Which excitation classes a density-matrix bound needs: ClNB⁻, (10e, 9o)

The model geometry is linear, with these bond lengths in Å: B–N 1.30; N–Cl 1.66. H is the Coulomb Hamiltonian of 10 electrons in the 9 natural orbitals of a ¹A₁ CASSCF/def2-TZVP solution, with 10 inner orbitals (6 a₁, 2 b₁, 2 b₂) kept full. This finite model is defined by its integrals in double precision, and its lower bounds say nothing about the continuum.

Orbitals (C2v labels; main atomic weights):
1 (a₁): σ on B; B 2s 74%, B 2p 13%
2 (a₁): σ(B–N); N 2s 48%, B 2p 36%
3 (a₁): σ(N–Cl); Cl 3p 49%, N 2p 36%
4 (b₁), 5 (b₂): π(B–N); N 2p 75%, B 2p 24%
6 (b₁), 7 (b₂): π*(B–N); B 2p 58%, N 2p 22%, non-valence 19%
8 (a₁): σ*(N–Cl); Cl 3p 42%, N 2p 26%
9 (a₁): σ*(B–N); B 2p 37%, B 2s 21%, N 2p 17%

The determinant Φ with occupations |222220000⟩ lies at −538.5880 hartree. E is H's lowest singlet eigenvalue, in millihartree (mEh) from there, and −E will be called the correlation energy. If operators are sorted by whether each index is filled or empty in Φ, which classes tighten the lower bound?

Energy bounds are rounded outwards (lower ones down, upper ones up). The gaps and percentages that follow come from the printed numbers.

⟨H⟩ is linear in the one- and two-electron density matrices (the moments), so its minimum under conditions that every state obeys is a lower bound, here certified in interval arithmetic. The minimizing moments are called the optimum. With annihilators a, occupations n = a†a and their total N, ⟨B†B⟩ ≥ 0 for any linear combination B of monomials aa (D), a†a† (Q) or a†a (G). For aaa (T1) or a†aa (T2), the three-electron terms cancel in ⟨B†B + BB†⟩ ≥ 0. The moments are spin-invariant, and obey the sum rules ⟨X(N − 10)⟩ = ⟨XS_z⟩ = 0 for X = 1 or a†a.

Full CI (1,436 ¹A₁ functions) gives a state Ψ with the leading weights |222220000⟩ 0.936, |222111100⟩ 0.011, |220220020⟩ 0.0088, |222022000⟩ 0.0078, |222200200⟩ 0.0078, |212121001⟩ 0.0038 and occupations 1.997, 1.983, 1.969, 1.959, 1.959, 0.041, 0.041, 0.035, 0.017. Ψ proves E ≤ −134.207 and is numerically exact, so a lower bound's gap to that is its own slack. DQG gives E ≥ −150.52 in 0.2 s, a gap of 16.313 mEh, or 12% of the correlation energy.

Write o for an annihilator on the filled orbitals 1, 2, 3, 4 and 5, and v for one on the empty 6, 7, 8 and 9. The column Φ has ⟨B†B⟩, or ⟨B†B + BB†⟩, in Φ for a monomial B on distinct spin orbitals. Moments are uncertified. Barring one class of monomials from the B of DQG gives:
class | monomials | Φ | E ≥ without it | factor on the gap
oo (D) | C(10,2) = 45 | 1 | −154.5 | ×1.24
ov (D) | 10×8 = 80 | 0 | −151.10 | ×1.04
vv (D) | C(8,2) = 28 | 0 | −154.7 | ×1.26
o†o† (Q) | C(10,2) = 45 | 0 | −160.8 | ×1.63
o†v† (Q) | 10×8 = 80 | 0 | −155.1 | ×1.28
v†v† (Q) | C(8,2) = 28 | 1 | −159.6 | ×1.56
o†o (G) | 10×10 = 100 | 0 | −238.6 | ×6.40
o†v (G) | 10×8 = 80 | 0 | −1062 | ×56.9
v†o (G) | 8×10 = 80 | 1 | −988 | ×52.3
v†v (G) | 8×8 = 64 | 0 | −185.2 | ×3.13

Without vv, the optimum violates D, for example on orbitals 4 [π(B–N)], 6 [π*(B–N)] and 8 [σ*(N–Cl)]. Take B₁ = a₄↓a₄↑, B₂ = a₈↓a₈↑ and B₃ = a₆↓a₆↑.
rounded mean of | Ψ | optimum
B₁†B₁ = n₄↑n₄↓ | 0.969 | 0.966
B₂†B₂ = n₈↑n₈↓ | 0.011 | 0.012
B₃†B₃ = n₆↑n₆↓ | 0.010 | 0.008
B₁†B₂ = a†₄↑a†₄↓a₈↓a₈↑ | −0.021 | −0.041
B₁†B₃ = a†₄↑a†₄↓a₆↓a₆↑ | −0.090 | −0.099
B₂†B₃ = a†₈↑a†₈↓a₆↓a₆↑ | 0.003 | −0.007
For B = B₁ + 3B₂ + 6B₃, the last column gives ⟨B†B⟩ = 0.966 + 9×0.012 + 36×0.008 − 6×0.041 − 12×0.099 − 36×0.007 = −0.324, against 0.330 in Ψ.

Without o†o†, the optimum violates Q, for example on orbitals 3 [σ(N–Cl)] and 8 [σ*(N–Cl)]. Take B₁ = a†₈↑a†₈↓ and B₂ = a†₃↑a†₃↓.
rounded mean of | Ψ | optimum
B₁†B₁ = (1−n₈↑)(1−n₈↓) = 1 − n₈↑ − n₈↓ + n₈↑n₈↓ | 0.976 | 0.970
B₂†B₂ = (1−n₃↑)(1−n₃↓) = 1 − n₃↑ − n₃↓ + n₃↑n₃↓ | 0.010 | 0.006
B₁†B₂ = a₈↓a₈↑a†₃↑a†₃↓ = a†₃↑a†₃↓a₈↓a₈↑ | −0.096 | −0.112
In the last column the cross term's size exceeds the Cauchy–Schwarz limit √(0.970×0.006) = 0.076. For B = B₁ + 6B₂, ⟨B†B⟩ = 0.970 + 36×0.006 − 12×0.112 = −0.158, against 0.184 in Ψ.

Without o†v, the optimum violates G, for example on orbitals 4, 5 [π(B–N)] and 6, 7 [π*(B–N)]. Take B₁ = a†₇↑a₅↑, B₂ = a†₇↓a₅↓ and B₃ = a†₄↑a₆↑.
rounded mean of | Ψ | optimum
B₁†B₁ = n₅↑(1−n₇↑) = n₅↑ − n₅↑n₇↑ | 0.977 | 0.854
B₂†B₂ = n₅↓(1−n₇↓) = n₅↓ − n₅↓n₇↓ | 0.977 | 0.854
B₃†B₃ = (1−n₄↑)n₆↑ = n₆↑ − n₄↑n₆↑ | 0.018 | 0.143
B₁†B₂ = a†₅↑a₇↑a†₇↓a₅↓ = −a†₅↑a†₇↓a₇↑a₅↓ | 0.008 | 0.001
B₁†B₃ = a†₅↑a₇↑a†₄↑a₆↑ = a†₄↑a†₅↑a₇↑a₆↑ | −0.042 | −0.349
B₂†B₃ = a†₅↓a₇↓a†₄↑a₆↑ = a†₄↑a†₅↓a₇↓a₆↑ | −0.062 | −0.349
For B = B₁ + B₂ + 2B₃, the last column gives ⟨B†B⟩ = 0.854 + 0.854 + 4×0.143 + 2×0.001 − 4×0.349 − 4×0.349 = −0.510, against 1.626 in Ψ.

Now add one three-index class to DQG. An eigenvalue is the least value of a condition's mean square over B with coefficients of norm 1, here at the DQG optimum (– if above −10⁻⁵).
class | monomials | Φ | eigenvalue | E ≥ | gap closed
ooo (T1) | C(10,3) = 120 | 1 | – | −150.52 | 0%
oov (T1) | C(10,2)×8 = 360 | 0 | −0.0039 | −147.84 | 16%
ovv (T1) | 10×C(8,2) = 280 | 0 | −0.0041 | −148.58 | 12%
vvv (T1) | C(8,3) = 56 | 1 | – | −150.52 | 0%
o†oo (T2) | 10×C(10,2) = 450 | 0 | −0.0018 | −150.41 | 0.7%
o†ov (T2) | 10×10×8 = 800 | 0 | −0.0038 | −147.03 | 21%
o†vv (T2) | 10×C(8,2) = 280 | 1 | – | −150.52 | 0%
v†oo (T2) | 8×C(10,2) = 360 | 1 | – | −150.52 | 0%
v†ov (T2) | 8×10×8 = 640 | 0 | −0.0028 | −148.77 | 11%
v†vv (T2) | 8×C(8,2) = 224 | 0 | – | −150.52 | 0%

Within o†ov, the DQG optimum violates T2, for example on orbitals 1 [σ on B], 4 [π(B–N)] and 7 [π*(B–N)]. Take B₁ = a†₄↓a₇↓a₁↑ and B₂ = a†₄↑a₇↑a₁↑ (braces are anticommutators).
rounded mean of | Ψ | DQG
{B₁†, B₁} = n₁↑(1−n₄↓)n₇↓ + (1−n₁↑)n₄↓(1−n₇↓) = n₄↓ − n₁↑n₄↓ + n₁↑n₇↓ − n₄↓n₇↓ | 0.0038 | 0.0020
{B₂†, B₂} = n₁↑(1−n₄↑)n₇↑ + (1−n₁↑)n₄↑(1−n₇↑) | 0.0038 | 0.0015
{B₁†, B₂} = −[n₁↑ + (1−n₁↑)]a†₄↑a†₇↓a₇↑a₄↓ = −a†₄↑a†₇↓a₇↑a₄↓ | −0.0016 | −0.0026
In the last column the cross term's size exceeds the Cauchy–Schwarz limit √(0.0020×0.0015) = 0.0017. For B = B₁ + B₂, ⟨B†B + BB†⟩ = 0.0020 + 0.0015 − 2×0.0026 = −0.0017, against 0.0044 in Ψ. Alone, this 2×2 block gains next to nothing.

Two classes in the same B also bring their cross terms. The best six of the 21 pairs within T1 or T2:
pair | their separate shares | E ≥ | gap closed
o†ov with v†vv | 21% and 0% | −143.34 | 44%
o†ov with v†oo | 21% and 0% | −143.57 | 43%
o†oo with v†ov | 0.7% and 11% | −143.59 | 42%
o†ov with v†ov | 21% and 11% | −145.08 | 33%
ooo with ovv | 0% and 12% | −145.16 | 33%
oov with ovv | 16% and 12% | −145.29 | 32%

Across o†ov and v†vv, the DQG optimum violates T2, for example on orbitals 2 [σ(B–N)], 3 [σ(N–Cl)], 4 [π(B–N)], 6 [π*(B–N)], 8 [σ*(N–Cl)] and 9 [σ*(B–N)]. Take B₁ = a†₆↓a₈↓a₈↑, B₂ = a†₄↓a₈↑a₃↓ and B₃ = a†₄↓a₉↓a₂↑, with {B₁†, B₃} = 0.
rounded mean of | Ψ | DQG
{B₁†, B₁} = (1−n₆↓)n₈↑n₈↓ + n₆↓(1−n₈↑)(1−n₈↓) = n₆↓ − n₆↓n₈↑ − n₆↓n₈↓ + n₈↑n₈↓ | 0.0279 | 0.0265
{B₂†, B₂} = n₃↓(1−n₄↓)n₈↑ + (1−n₃↓)n₄↓(1−n₈↑) | 0.0069 | 0.0060
{B₃†, B₃} = n₂↑(1−n₄↓)n₉↓ + (1−n₂↑)n₄↓(1−n₉↓) | 0.0054 | 0.0033
{B₁†, B₂} = −[n₈↑ + (1−n₈↑)]a†₄↓a†₈↓a₆↓a₃↓ = −a†₄↓a†₈↓a₆↓a₃↓ | −0.0105 | −0.0124
{B₂†, B₃} = [(1−n₄↓) + n₄↓]a†₃↓a†₈↑a₉↓a₂↑ = a†₃↓a†₈↑a₉↓a₂↑ | 0.0011 | 0.0026
For B = B₁ + 2B₂ − B₃, the last column gives ⟨B†B + BB†⟩ = 0.0265 + 4×0.0060 + 0.0033 − 4×0.0124 − 4×0.0026 = −0.0062, against 0.0145 in Ψ. Alone, this 3×3 block gives E ≥ −150.48, closing 0.2% of the gap.

Across o†ov and v†oo, the DQG optimum violates T2, for example on orbitals 1 [σ on B], 4, 5 [π(B–N)] and 6, 7 [π*(B–N)]. Take B₁ = a†₆↑a₅↑a₁↑ and B₂ = a†₄↑a₇↑a₁↑.
rounded mean of | Ψ | DQG
{B₁†, B₁} = n₁↑n₅↑(1−n₆↑) + (1−n₁↑)(1−n₅↑)n₆↑ = n₆↑ + n₁↑n₅↑ − n₁↑n₆↑ − n₅↑n₆↑ | 0.9610 | 0.9572
{B₂†, B₂} = n₁↑(1−n₄↑)n₇↑ + (1−n₁↑)n₄↑(1−n₇↑) | 0.0038 | 0.0015
{B₁†, B₂} = −[n₁↑ + (1−n₁↑)]a†₄↑a†₅↑a₇↑a₆↑ = −a†₄↑a†₅↑a₇↑a₆↑ | 0.0415 | 0.0457
In the last column the cross term's size exceeds the Cauchy–Schwarz limit √(0.9572×0.0015) = 0.0379. For B = B₁ − 16B₂, ⟨B†B + BB†⟩ = 0.9572 + 256×0.0015 − 32×0.0457 = −0.1212, against 0.6058 in Ψ. Alone, this 2×2 block gains next to nothing.

From the best pair, classes are added according to the eigenvalue that they expose at the last optimum.
added | eigenvalue | spin-adapted operators | E ≥ | gap over −E | DQG gap closed | seconds
o†ov, v†vv | −0.0054 | 388 | −143.34 | 6.8% | 44% | 0.5
v†oo | −0.0042 | 528 | −138.53 | 3.2% | 73% | 0.7
v†ov | −0.0019 | 768 | −137.25 | 2.3% | 81% | 1.5
o†oo | −0.00065 | 943 | −135.562 | 1.0% | 92% | 2.7
o†vv | −0.00014 | 1053 | −134.879 | 0.50% | 96% | 3.2
ooo, oov, ovv, vvv | not calculated | 1377 | −134.879 | 0.50% | 96% | 3.6

With 28% of the operators, o†ov and v†vv bring 46% of what all of T1 and T2 bring.